A one-dimensional mixture of three Bose gases with contact repulsion

Spinless particles fill an infinite line, with ħ = 1, total density 1 and pair potentials λc δ(x − x′). We bound the ground-state energy per particle, E, at λ = 0.02, 0.2, 1 and 10.

Species | Density | Mass | c with A | c with B | c with C
A (boson) | 0.7 | 1 | 4 | 1 | 3
B (boson) | 0.1 | 5 | 1 | 5 | 4
C (boson) | 0.2 | 2 | 3 | 4 | 4

Bounds on E and e(γ) are rounded outwards (lower ones down, upper ones up). Gaps come from the printed numbers.

A Lieb–Liniger gas of density n, inverse mass μ and coupling g has the energy density μn³e(γ)/2, with γ = g/(μn). Here e rises from γ at weak coupling to π²/3, and is enclosed from its integral equation, at the unrounded γ. The lowest state of any symmetry is bosonic, so this is a lower bound for any set of species that share μ and g. Split H into such pieces, where the μ's of those that hold a species add to at most its 1/mass, and the g's of those that hold a pair to at most its λc. The pieces' energies add to a lower bound.

λ | Piece | n | μ | g | γ | e(γ) ≥ | Energy
0.02 | ABC | 1 | 0.14 | 0.02 | 0.143 | 0.12126 | 0.008488
0.02 | AC | 0.9 | 0.32 | 0.04 | 0.139 | 0.11816 | 0.013782
0.02 | BC | 0.3 | 0.0377 | 0.02 | 1.77 | 0.96692 | 0.000492
0.02 | A | 0.7 | 0.54 | 0.02 | 0.0529 | 0.047926 | 0.004438
0.02 | B | 0.1 | 0.0223 | 0.06 | 26.9 | 2.8528 | 0.000032
So E ≥ 0.02723. Unused coupling: BC 0.04.
0.2 | ABC | 1 | 0.183 | 0.2 | 1.09 | 0.68379 | 0.06257
0.2 | AC | 0.9 | 0.317 | 0.4 | 1.40 | 0.82165 | 0.09494
0.2 | A | 0.7 | 0.5 | 0.2 | 0.571 | 0.40900 | 0.03507
0.2 | B | 0.1 | 0.017 | 0.8 | 471 | 3.2620 | 0.00003
So E ≥ 0.1926. Unused coupling: BC 0.6, CC 0.2.
1 | ABC | 1 | 0.2 | 1 | 5.00 | 1.768 | 0.1768
1 | AC | 0.9 | 0.3 | 1.7 | 6.30 | 1.957 | 0.2140
1 | A | 0.7 | 0.5 | 1.3 | 3.71 | 1.523 | 0.1306
So E ≥ 0.521. Unused coupling: AC 0.3, BB 4, BC 3, CC 1.3.
10 | ABC | 1 | 0.2 | 10 | 50.0 | 3.042 | 0.3042
10 | AC | 0.9 | 0.3 | 15 | 55.6 | 3.065 | 0.3352
10 | A | 0.7 | 0.5 | 15 | 42.9 | 3.003 | 0.2575
So E ≥ 0.896. Unused coupling: AC 5, BB 40, BC 30, CC 15.

From above, a group of species shares one Lieb–Liniger wavefunction, with μ averaged over its particles and g over its pairs. Groups that overlap are independent, and add the mean field λc n n′ for each two of their species. Separate domains divide the line; n is then the density inside one, and its energy is weighted by its share.

λ | Group | Domain (share) | n | μ | g | γ | e(γ) ≤ | Energy
0.02 | AC | 1 (1) | 0.9 | 8/9 | 148/2025 | 0.0914 | 0.08019 | 0.025982
0.02 | B | 1 (1) | 0.1 | 0.2 | 0.1 | 5.00 | 1.769 | 0.000177
Mean field adds 0.003000, so E ≤ 0.02916.
0.2 | ABC | 1 (1) | 1 | 0.82 | 0.662 | 0.807 | 0.5411 | 0.22185
So E ≤ 0.2219.
1 | A | 1 (0.81) | 70/81 | 1 | 4 | 4.63 | 1.706 | 0.4459
1 | B | 1 (0.81) | 10/81 | 0.2 | 5 | 203 | 3.226 | 0.0005
1 | C | 2 (0.19) | 20/19 | 0.5 | 4 | 7.60 | 2.107 | 0.1167
Mean field adds 0.0864, so E ≤ 0.650.
10 | A | 1 (0.76) | 35/38 | 1 | 40 | 43.4 | 3.008 | 0.8931
10 | B | 2 (0.07) | 10/7 | 0.2 | 50 | 175 | 3.216 | 0.0656
10 | C | 3 (0.17) | 20/17 | 0.5 | 40 | 68.0 | 3.105 | 0.2149
So E ≤ 1.174.

Method | λ = 0.02 | λ = 0.2 | λ = 1 | λ = 10
E ≥, pieces of one species (0.02 s per λ) | 0.01818 | 0.1258 | 0.328 | 0.533
E ≥, pieces of up to two species (0.05 s) | 0.02651 | 0.1855 | 0.502 | 0.865
E ≥, pieces of up to three species (0.06 s) | 0.02723 | 0.1926 | 0.521 | 0.896
E ≤, all independent | 0.02959 | 0.2399 | 0.899 | 6.234
E ≤, one group | 0.02929 | 0.2219 | 0.653 | 1.225
E ≤, all apart | 0.03517 | 0.2507 | 0.681 | 1.174
E ≤, best grouping | 0.02916 | 0.2219 | 0.650 | 1.174
best gap/upper bound | 6.6% | 13% | 20% | 24%